Ising model on the trillium lattice, with J₁, J₂, J₄ and h

The infinite trillium lattice has sites (2,1,−1), (0,0,0), (−1,2,1), (1,−1,2), repeated with periods (4,0,0), (0,4,0) and (0,0,4), with metric R² = x² + y² + z². Each site has a spin σ = ±1, and H = Σ J σᵢσⱼ − Σ h σᵢ, counting each pair once, with couplings labelled by symmetry class.

class | R² | example | pairs per site
1 | 6 | (2,1,−1) to (0,0,0) | 3
2 | 14 | (0,0,0) to (3,2,1) | 6
4 | 22 | (0,0,0) to (−3,3,2) | 3

Bound the ground-state energy per site, E₀, for (J₁, J₂, J₄, h) = (3, 1, 1, 11), (4, −1, −1, 4), (−3, 2, −1, 1), (3, −2, −1, 1), (3, −1, 1, 15) and (4, 1, −2, 26).

With spatial averages M = ⟨σ⟩ and C = ⟨σᵢσⱼ⟩, the energy per site is E = 3J₁C₁ + 6J₂C₂ + 3J₄C₄ − hM. An inequality that holds in every state of a small cluster can be averaged over all the cluster's symmetry images. That makes it a linear constraint on these moments in any configuration, periodic or not. Below, a, b, c, … are the values on a cluster's sites, in order, and brackets give the classes of their pairs. Each step adds a constraint that the last optimum violates, and minimizes E again. The steps were picked from a wider search, with the final certificate known.

For (3, 1, 1, 11), E = −11M + 9C₁ + 6C₂ + 3C₄. Term by term, E ≥ −29 at the moments (M, C₁, C₂, C₄) = (1, −1, −1, −1).
On the pair a (2,1,−1), b (0,0,0) [in class 1], L₁ = ⟨(1−a)(1−b)⟩ = 1 − 2M + C₁ ≥ 0. It was −2 at the last optimum; now linear programming gives E ≥ −18 at (0, −1, −1, −1).
On the triangle a (1,−1,−2), b (0,0,0), c (3,2,1) [ab in class 1; bc in 2; ac in 4], ⟨(a+b+c)²⟩ = 3 + 2C₁ + 2C₂ + 2C₄ ≥ 1, as the sum is odd, so L₂ = 1 + C₁ + C₂ + C₄ ≥ 0. It was −2; now E ≥ −12 at (0, −1, −1, 1).
On (1,3,−2), (0,0,0), (3,2,1) [all pairs in class 2], (a+b+c)² ≥ 1 gives L₃ = 1 + 3C₂ ≥ 0. It was −2; now E ≥ −10 at (0, −1, −1/3, 1/3).
On (2,1,−1), (0,0,0), (−1,−2,1) [ab, bc in 1; ac in 4], (a+b+c)² ≥ 1 gives L₄ = 1 + 2C₁ + C₄ ≥ 0. It was −2/3; now E ≥ −29/3 at (1/3, −1/3, −1/3, −1/3).
On the tetrahedron a (−2,1,−1), b (0,0,0), c (−1,2,1), d (1,−1,2) [ab, ac, bc, bd in 1; cd in 2; ad in 4], ⟨(a+b+c+d−1)²⟩ = 5 − 8M + 8C₁ + 2C₂ + 2C₄ ≥ 1, so L₅ = 2 − 4M + 4C₁ + C₂ + C₄ ≥ 0. It was −4/3; now E ≥ −49/6 at (5/6, 2/3, −1/3, −1).
On (0,0,0), (−3,3,2) [in class 4], L₆ = ⟨(1−a)(1−b)⟩ = 1 − 2M + C₄ ≥ 0. It was −5/3; now E ≥ −61/9 at (5/9, 1/9, −1/3, 1/9).
On the tetrahedron a (0,0,0), b (3,2,1), c (1,3,2), d (2,1,3) [bc, bd, cd in 1; ab, ac, ad in 2], ⟨(a+b+c+d−1)²⟩ = 5 − 8M + 6C₁ + 6C₂ ≥ 1, so L₇ = 2 − 4M + 3C₁ + 3C₂ ≥ 0. It was −8/9; now E ≥ −33/5 at (1/5, −1/15, −1/3, −3/5).
The certificate is E + 33/5 = (11/10)L₃ + (21/10)L₅ + (9/10)L₆ + (1/5)L₇, in which no term is negative. From above, a search of periodic cells suggests σ = −1 only where z ≡ 0, 1 mod 5 (20-site cell). Per cell 32 of 60, 80 of 120 and 48 of 60 pairs are antiparallel, which matches the optimum, so E₀ = −33/5.
Relative to the ordering energy (a uniformly random configuration’s energy minus this one’s), 33/5, the gap went 339%, 173%, 82%, 52%, 46%, 24%, 2.7%, 0, and dropping one constraint reopens it to 6.1% (L₅), 15% (L₆) or 2.7% (L₇). Dropping just L₃ costs nothing. For general couplings the multipliers are (2J₁ + 20J₂ + 18J₄ − 3h)/10 on L₃, (12J₁ + 18J₄ − 3h)/10 on L₅, (12J₄ + 3h − 12J₁)/10 on L₆ and (2h − 3J₁ − 12J₄)/5 on L₇. Varying J₄ alone, the proof holds for 7/18 ≤ J₄ ≤ 13/12. Below 7/18 the structure is beaten by σ = −1 only where x ≡ 2 mod 4 (4-site cell), with moments (1/2, 0, 0, 0).

For (4, −1, −1, 4), E = −4M + 12C₁ − 6C₂ − 3C₄. With L₁ to L₇, E ≥ −21 at (0, −1, 1, 1).
On (−2,1,−1), (0,0,0), (−1,2,1) [all pairs in class 1], (a+b+c)² ≥ 1 gives L₈ = 1 + 3C₁ ≥ 0. It was −2; now E ≥ −43/3 at (1/3, −1/3, 1, 1).
On the sites of L₂, (a+b−c)² ≥ 1 gives L₉ = 1 + C₁ − C₂ − C₄ ≥ 0. It was −4/3; now E ≥ −31/3 at (1/3, −1/3, 1, −1/3).
On (0,0,0), (3,2,1), (1,3,2) [bc in 1; ab, ac in 2], (b+c−a)² ≥ 1 gives L₁₀ = 1 + C₁ − 2C₂ ≥ 0. It was −4/3; now E ≥ −25/3 at (1/3, −1/3, 1/3, 1/3).
On the sites of L₇, ⟨(b+c+d−a−1)²⟩ = 5 − 4M + 6C₁ − 6C₂ ≥ 1, so L₁₁ = 2 − 2M + 3C₁ − 3C₂ ≥ 0. It was −2/3; now E ≥ −23/3 at (1/3, −1/3, 1/9, 5/9).
The certificate is E + 23/3 = (1/3)L₇ + (4/3)L₈ + 3L₉ + (4/3)L₁₁. Take σ = −1 only where z ≡ 0 mod 3 (12-site cell). Per cell 24 of 36, 32 of 72 and 8 of 36 pairs are antiparallel, which matches the optimum, so E₀ = −23/3.
Relative to the ordering energy, 23/3, the gap went 174%, 87%, 35%, 8.7%, 0, and dropping one constraint reopens it to 14% (L₈), 17% (L₉) or 8.7% (L₁₁). Dropping just L₇ costs nothing. The simpler choice of σ = −1 only where 2x + y + z ≡ 0, 5, 7 mod 8 (8-site cell) has moments (0, −1/3, 1/3, −1/3), so the certificate's nonzero terms are L₇ = 2 and L₉ = 2/3, and it lies (1/3)·2 + 3·(2/3) = 8/3 above the lower bound.

For (−3, 2, −1, 1), E = −M − 9C₁ + 12C₂ − 3C₄. With L₁ to L₁₁, E ≥ −17 at (1, 1, −1/3, 1).
On (0,0,0), (3,2,1) [in class 2], L₁₂ = ⟨(1−a)(1−b)⟩ = 1 − 2M + C₂ ≥ 0. It was −4/3; now E ≥ −49/3 at (1/3, 1, −1/3, 1).
On (2,1,−1), (0,0,0), (−1,2,1) [ab, bc in 1; ac in 2], (a−b+c)² ≥ 1 gives L₁₃ = 1 − 2C₁ + C₂ ≥ 0. It was −4/3; now E ≥ −31/3 at (1/3, 1/3, −1/3, 1).
On the sites of L₂, (b+c−a)² ≥ 1 gives L₁₄ = 1 − C₁ + C₂ − C₄ ≥ 0. It was −2/3; now E ≥ −25/3 at (1/3, 1/3, −1/3, 1/3).
On the tetrahedron a (2,1,−1), b (0,0,0), c (−1,2,1), d (1,−1,2) [ab, bc, bd in 1; ac, ad, cd in 2], ⟨(a−b+c+d−1)²⟩ = 5 − 4M − 6C₁ + 6C₂ ≥ 1, so L₁₅ = 2 − 2M − 3C₁ + 3C₂ ≥ 0. It was −2/3; now E ≥ −8 at (0, 1/3, −1/3, 1/3).
The certificate is E + 8 = (7/4)L₃ + (9/4)L₁₃ + 3L₁₄ + (1/2)L₁₅. Take σ = −1 only where y + z ≡ 0, 1, 7 mod 8 (8-site cell). Per cell 8 of 24, 32 of 48 and 8 of 24 pairs are antiparallel, which matches the optimum, so E₀ = −8.
Relative to the ordering energy, 8, the gap went 113%, 104%, 29%, 4.2%, 0, and dropping one constraint reopens it to 44% (L₃), 38% (L₁₃), 25% (L₁₄) or 4.2% (L₁₅). For general couplings the multipliers are (2J₁ + 8J₂ + 2J₄ − h)/4 on L₃, (6J₄ − 6J₁ − 3h)/4 on L₁₃, −3J₄ on L₁₄ and h/2 on L₁₅. Varying h alone, the proof holds for 0 ≤ h ≤ 4.

For (3, −2, −1, 1), E = −M + 9C₁ − 12C₂ − 3C₄. With L₁ to L₁₅, E ≥ −8 at (0, −1/3, 1/3, 1/3).
On a (2,1,−1), b (0,0,0), c (4,0,0), d (1,3,2), e (2,1,3) [ab, ac, de in 1; ad, bd, be, ce in 2; ae, bc in a further class 3, with R² = 16; cd in 4], ⟨(a+b+c−d−e)²⟩ = 5 + 6C₁ − 8C₂ − 2C₄ ≥ 1, so L₁₆ = 2 + 3C₁ − 4C₂ − C₄ ≥ 0. It was −2/3; now E ≥ −7 at (1, 1, 1, 1).
The certificate is E + 7 = (1/2)L₁₁ + (5/2)L₁₆ + (1/2)(1 − C₂) + (1/2)(1 − C₄). Take σ = +1 everywhere. Per cell 0 of 12, 0 of 24 and 0 of 12 pairs are antiparallel, which matches the optimum, so E₀ = −7.
Relative to the ordering energy, 7, the gap went 14%, 0, and dropping one constraint reopens it to 14% (L₁₆). Dropping just L₁₁ costs nothing. As M = 1 − (1/2)L₁₁ + (1/2)L₁₆ − (1/2)(1 − C₂) − (1/2)(1 − C₄), and M ≤ 1 always, any configuration within ε of E₀ has 1 − ε ≤ M ≤ 1.

For (3, −1, 1, 15), E = −15M + 9C₁ − 6C₂ + 3C₄. With L₁ to L₁₆, E ≥ −105/11 at (5/11, −1/11, 3/11, −1/11).
On a (1,−1,−2), b (2,1,−1), c (0,0,0), d (4,0,0), e (3,2,1), f (1,3,2), add these lines, whose means follow the arrows:
  −(c + f) − 2(a + b + d + e) → −10M
  ab + ac + bc + bd + be + de + ef → 7C₁
  ad − cf → 0, in class 2
  ae + df → 2C₄
Over 2⁶ states the least sum is −5, so L₁₇ = 5 − 10M + 7C₁ + 2C₄ ≥ 0. It was −4/11; now E ≥ −19/2 at (1/2, 0, 1/3, 0).
The certificate is E + 19/2 = (17/8)L₁ + (11/4)L₆ + 2L₁₁ + (1/8)L₁₇. Take σ = −1 only where y − z ≡ 0, 6 mod 8 (8-site cell). Per cell 12 of 24, 16 of 48 and 12 of 24 pairs are antiparallel, which matches the optimum, so E₀ = −19/2.
Relative to the ordering energy, 19/2, the gap went 0.48%, 0, and dropping one constraint reopens it to 4.7% (L₁), 58% (L₆), 11% (L₁₁) or 0.48% (L₁₇). As M = 1/2 − (7/8)L₁ − (1/4)L₆ + (1/8)L₁₇, any configuration within ε of E₀ has 1/2 − (7/17)ε ≤ M ≤ 1/2 + ε.

For (4, 1, −2, 26), E = −26M + 12C₁ + 6C₂ − 6C₄. With L₁ to L₁₇, E ≥ −19 at (1/2, 0, 0, 1).
On the tetrahedron a (1,3,−2), b (0,0,0), c (4,0,0), d (1,3,2) [ab, bd in 2; ad, bc in 3; ac, cd in 4], ⟨(a+b−c+d−1)²⟩ = 5 − 4M + 4C₂ − 4C₄ ≥ 1, so L₁₈ = 1 − M + C₂ − C₄ ≥ 0. It was −1/2; now E ≥ −214/13 at (5/13, −3/13, 1/13, 9/13).
On the tetrahedron a (0,0,0), b (4,0,0), c (−1,2,1), d (1,3,2) [ac, cd in 1; ad in 2; ab in 3; bd in 4; bc in a further class 5, with R² = 30], ⟨(a−b+c+d−1)²⟩ = 5 − 4M + 4C₁ + 2C₂ − 2C₄ − 2C₃ − 2C₅ ≥ 1, so 2 − 2M + 2C₁ + C₂ − C₄ − C₃ − C₅ ≥ 0. On the tetrahedron a (0,0,0), b (4,0,0), c (−1,−2,1), d (2,−3,3) [ac in 1; cd in 2; ab in 3; ad, bd in 4; bc in 5], ⟨(a+b+c−d−1)²⟩ = 5 − 4M + 2C₁ − 2C₂ − 4C₄ + 2C₃ + 2C₅ ≥ 1, so 2 − 2M + C₁ − C₂ − 2C₄ + C₃ + C₅ ≥ 0. Adding these two cancels C₃ and C₅ and leaves L₁₉ = 4 − 4M + 3C₁ − 3C₄ ≥ 0. It was −4/13; now E ≥ −114/7 at (3/7, −1/7, 1/21, 13/21).
On a (2,1,−1), b (0,0,0), c (4,0,0), d (0,4,0), e (−1,2,1), f (3,2,1), g (1,−1,2), k (1,3,2), l (2,1,3), m (0,0,4), add:
  −(c + d + m) − 3(f + k + l) − 4(a + b + e + g) → −28M
  ab + ac + af + be + bg + de + ek + fk + fl + gl + gm + kl → 12C₁
  ad + ae + ag + bf + bk + bl + cg + eg + em → 9C₂
  −(ck + dl + fm) → −3C₄
Over 2¹⁰ states the least sum is −14, so L₂₀ = 14 − 28M + 12C₁ + 9C₂ − 3C₄ ≥ 0. It was −8/7; now E ≥ −142/9 at (5/9, 1/9, 7/27, 19/27).
The certificate is E + 142/9 = 4L₁ + 2L₁₈ + (8/9)L₁₉ + (4/9)L₂₀. Take σ = −1 only at (3,−2,−3), (1,3,−2), (0,0,0), (3,6,1), (2,−3,3), (0,4,4), (1,7,6), (2,1,7), with periods (4,0,0), (0,12,0), (0,0,12) (36-site cell). Per cell 48 of 108, 80 of 216 and 16 of 108 pairs are antiparallel, which matches the optimum, so E₀ = −142/9.
Relative to the ordering energy, 142/9, the gap went 20%, 4.3%, 3.2%, 0, and dropping one constraint reopens it to 2.8% (L₁), 1.4% (L₁₈), 1.4% (L₁₉) or 3.2% (L₂₀). For general couplings the multipliers are 2h − 9J₁ − 14J₂ − J₄ on L₁, h − 6J₁ − 4J₂ − 2J₄ on L₁₈, (12J₁ + 2J₂ − 5J₄ − 2h)/9 on L₁₉ and (6J₁ + 10J₂ + 2J₄ − h)/9 on L₂₀. Varying J₂ alone, the proof holds for 3/5 ≤ J₂ ≤ 9/7. Below 3/5 the structure is beaten by σ = +1 everywhere, with moments (1, 1, 1, 1).

The searches whose results were kept took 1 s.